Elementary eigenfunctions of an electron and the charges 11 and −3 at E = −2

An electron in ℝ³ has H = −½Δ − 11/r_A + 3/r_B in atomic units, with A and B fixed R apart. In ξ = (r_A+r_B)/R and η = (r_B−r_A)/R, some eigenfunctions are an exponential times a polynomial. At which distances does that happen for axial angular momentum 3 and energy −2? Which levels are these, and what bounds follow at other R?

Bounds are rounded outwards (lower ones down, upper ones up). Slacks come from the printed bounds.

Put p = R and ψ = (x+iy)³f(ξ)g(η), with AB along z. Then 2r_Ar_B(H + 2) acts on fg as X + Y, where
X = −(ξ²−1)∂² − 8ξ∂ + p²(ξ²−1) − 8pξ and Y = −(1−η²)∂² + 8η∂ + p²(1−η²) − 14pη,
the last coefficients being R times the charges' sum 8 and difference 14. A solution needs Xf = αf and Yg = −αg. With s = ξ − 1, X acts as follows on the powers of s that multiply e^(−ps):
1 → 0.
So it keeps polynomials of degree 0. In w = −η − 1, −Y has the same form, and keeps those of degree 3:
1 → −6p − 6pw,
w → −8 + (−2p − 8)w − 4pw²,
w² → −20w + (2p − 18)w² − 2pw³,
w³ → −36w² + (6p − 30)w³.

The constant forces α = 0. The leading minors of minus the 4×4 tridiagonal matrix are
6p,
12p²,
−24p³ − 264p²,
144p⁴ − 7920p².
The last vanishes, for p ≠ 0, exactly when p² − 55 = 0. That has one positive root. The zeros of f on ξ > 1 and of g on |η| < 1 then say which level it is, by Sturm's theorem, and it is named after its united-atom limit.

p ≈ 7.416, R₀ in [7.4161, 7.4162], α = 0: f ≈ e^(−pξ) has no node and g ≈ (η+1.58)(η+1.23)(η−0.79)e^(pη) has one node, so this is 5gφ.

By the virial theorem the product RE falls along a level as R grows. So (−2)R₀/R is a lower bound at every R < R₀, and an upper bound at every R > R₀. Here it is beside enclosures from long Laguerre and Legendre series with proved tails, the slack being its distance from their nearer end:
level | R | bound | enclosure | slack/(−E)
5gφ | 7 | E ≥ −2.119 | [−1.976, −1.975] | 7.2%
5gφ | 8 | E ≤ −1.854 | [−2.030, −2.029] | 8.6%